Energy bounds for the spin-1 transverse-field Ising chain with Fibonacci bonds

An infinite chain has spins Sₙ of length 1 (ħ = 1). A bond of type A adds −SˣₙSˣₙ₊₁ to H, and one of type B adds −0.5 SˣₙSˣₙ₊₁. Each site adds −Sᶻₙ. The letters are those of the infinite word that A → AB, B → A generates. Bound the ground-state energy per site, e.

Bounds are rounded outwards (lower ones down, upper ones up). Gaps come from the printed bounds.

The word begins ABAABABAABAABABAABABAABA. The letter counts transform by [[1, 1], [1, 0]], with leading eigenvalue (1 + √5)/2, so A and B have frequencies (−1 + √5)/2 and (3 − √5)/2. Counting longer words in the substituted ones gives theirs likewise. Share each term equally among the windows of three spins that hold it. H is the sum of the windows' operators, so e is at least the mean of their lowest levels.

bonds | frequency | operator | lowest level
AA | −2 + √5 | −0.5 Sˣ₁Sˣ₂ − 0.5 Sˣ₂Sˣ₃ − (1/3) Sᶻ₁ − (1/3) Sᶻ₂ − (1/3) Sᶻ₃ | −1.2896
AB | (3 − √5)/2 | −0.5 Sˣ₁Sˣ₂ − 0.25 Sˣ₂Sˣ₃ − (1/3) Sᶻ₁ − (1/3) Sᶻ₂ − (1/3) Sᶻ₃ | −1.1552
BA | (3 − √5)/2 | −0.25 Sˣ₁Sˣ₂ − 0.5 Sˣ₂Sˣ₃ − (1/3) Sᶻ₁ − (1/3) Sᶻ₂ − (1/3) Sᶻ₃ | −1.1552

So e ≥ −1.1870.

On four spins equal shares give −1.1747. Shares may depend on the word, if they still add up along the chain. These optimized and rounded ones do better:

bonds | frequency | operator | lowest level
AAB | −2 + √5 | −0.35 Sˣ₁Sˣ₂ − 0.65 Sˣ₂Sˣ₃ − 0.25 Sˣ₃Sˣ₄ − 0.2 Sᶻ₁ − 0.5 Sᶻ₂ − 0.7 Sᶻ₃ − 0.1 Sᶻ₄ | −1.7430
ABA | (3 − √5)/2 | 0 | 0
BAA | −2 + √5 | −0.25 Sˣ₁Sˣ₂ − 0.65 Sˣ₂Sˣ₃ − 0.35 Sˣ₃Sˣ₄ − 0.1 Sᶻ₁ − 0.7 Sᶻ₂ − 0.5 Sᶻ₃ − 0.2 Sᶻ₄ | −1.7430
BAB | (7 − 3√5)/2 | −0.25 Sˣ₁Sˣ₂ − Sˣ₂Sˣ₃ − 0.25 Sˣ₃Sˣ₄ − 0.1 Sᶻ₁ − 0.9 Sᶻ₂ − 0.9 Sᶻ₃ − 0.1 Sᶻ₄ | −2.2387

So e ≥ −1.1496.

From above, cut the chain into blocks in symmetrized ground states, so that cut bonds average to zero. For example, open blocks have ground energies −2.136 for A, −2.032 for B, −4.375 for AAB, −4.338 for ABA and −4.227 for BAB. Optimized cuts give e ≤ −1.054 for blocks of up to 2 spins, −1.096 for 4, −1.112 for 6, −1.118 for 8 and −1.119 for 10. With up to six, the main blocks are ABAA (36.5% of the spins), AABA (36.4%) and AABAA (27.0%), which as rounded add up to 99.9%. After 15 substitutions A and B become blocks of 1597 and 987 spins that tile the chain with the frequencies of A and B. On them, matrix-product states of bond dimension 16 have energies of at most −1812.28 and −1119.83, so the mean energy over the mean length gives e ≤ −1.134.

In the optimized lower bounds below, each window may pass to the next any operator on their common spins, which can beat the shares printed above. A gap is the distance to −1.134, as a fraction of |e| ≈ 1.134.

spins | words | equal shares | gap | optimized | gap | time
3 | 3 | −1.1870 | 4.7% | −1.162 | 2.5% | 0.1 s
4 | 4 | −1.1747 | 3.6% | −1.148 | 1.2% | 0.5 s

Hence −1.148 ≤ e ≤ −1.134. The lower bound comes from the optimized windows of four spins in this table, by a separate certificate that is not printed.